Dicke model of 2 + 50 qubits

Qubits with Pauli matrices X, Y, Z form groups of N = 2 and 50, and Σₛ sums over group s. They couple to an untruncated mode through q = a + a† and yₛ = ΣₛXᵢ/√Nₛ. In units of a's quantum,
H = a†a + Σ₁Zᵢ + 2Σ₂Zᵢ + 0.2qy₁ + 0.2qy₂.
Enclose the ground energy E over all spin sectors, and ⟨q²⟩.

Bounds and percentage ranges are rounded outwards (lower ends down, upper ends up). Gaps and percentage errors come from the printed numbers.

With |A|² = A†A, a†a = |a − a†|²/4 + q²/4 − 1/2, so the commuting coordinates x = (q, y₁, y₂) have the potential xᵀKx/4, with K = [1, 0.4, 0.4; 0.4, 0, 0; 0.4, 0, 0]. The qubits' splittings are Δ = 2, 4. If each group were an oscillator (Holstein–Primakoff), the squared frequencies would be the eigenvalues of diag(1, 2, 4)(K + diag(0, 2, 4)), so z³ − 21z² + 83.04z − 56.32 = 0 and z ≈ 0.856, 4.10, 16.0. The unrounded roots estimate E as (Σ√z − 7)/2 − 102 ≈ −102.022150. A product state with ⟨X⟩ = 0, 0, and each mode in its best Gaussian state, gives E ≤ −102.000000. Ritz's method on 1488 permutation-symmetric states about it gives E ≤ −102.022028, a gain of C ≈ 0.0220.

From below, subtract |A|²/4 for one operator A on each mode and each qubit, as if the ground state were a Gaussian in x.
For a: A = (a − a†) + 0.968q + 0.136y₁ + 0.081y₂. Its commutator leaves (0.968 − 1)/2 = −0.016.
For a qubit of group 1: A = −icY + 1.421(X − y₁/√2) + (0.19q + 1.414y₁ − 0.003y₂)/√2. Its own X has the weight 1.421 + (1.414 − 1.421)/2 = 1.4175, so c = 2/1.4175 ≈ 1.4109347 makes the commutator supply Z. In the sum over the group, Σ(X − y/√N)² = N − y² and its cross terms cancel, so the group costs 2(c² + 1.421²)/4 ≤ 2.004989.
For a qubit of group 2: A = −icY + 2.001(X − y₂/√50) + (0.161q − 0.004y₁ + 1.998y₂)/√50. Its own X has the weight 2.001 + (1.998 − 2.001)/50 = 2.00094, so c = 4/2.00094 ≈ 1.99906044, and the cost is 50(c² + 2.001²)/4 ≤ 100.003046.
Let W's rows be the linear forms in x that end each A. What is left of K is
K + diag(0, 1.421², 2.001²) − WᵀW = [0.000955, 0.000336, 0.000484; 0.000336, 0.001333, 0.001218; 0.000484, 0.001218, 0.005427].
That is positive semidefinite, with the nonzero pivots 9.6e-4, 0.0012, 0.0043, so E ≥ −0.016 − 2.004989 − 100.003046 = −102.024035.

With more digits, and with parts of W left out:
restriction | lower bound | gap/C | time
no x in the mode's A (adiabatic) | −102.501 | 22 | 20 ms
W diagonal | −102.458 | 20 | 20 ms
no q in the qubits' A | −102.082 | 2.7 | 10 ms
no y in the mode's A | −102.0309 | 0.40 | 10 ms
no restriction | −102.022079 | 0.0023 | 10 ms
The oscillator estimate is too low by 0.32% to 0.56% of C.

Re-optimized squares give H + 0.01q² ≥ −102.011599 and H − 0.01q² ≥ −102.0328. Subtracting E ≤ −102.022028 and dividing shows 1.0429 ≤ ⟨q²⟩ ≤ 1.0772 in the ground state, where a's vacuum has 1.

With one thing changed, and C taken afresh in each row:
change | product state's energy (⟨X⟩ = 0) | oscillator estimate | E | gap/C
mode–qubit couplings × 0.25 | −102.0000000 | −102.0013363 | [−102.0013403, −102.0013359] | 0.0033
× 0.5 | −102.0000000 | −102.0053819 | [−102.0053782, −102.0053751] | 5.8e-4
× 0.75 | −102.000000 | −102.012251 | [−102.012230, −102.012214] | 0.0013
× 1.5 | −102.00000 | −102.05253 | [−102.05208, −102.05177] | 0.0060
× 2 | −102.0000 | −102.1020 | [−102.1000, −102.0986] | 0.014
each N × 4 | −408.000000 | −408.022150 | [−408.022152, −408.022118] | 0.0015
each N × 20 | −2040.000000 | −2040.022150 | [−2040.022168, −2040.022143] | 0.0011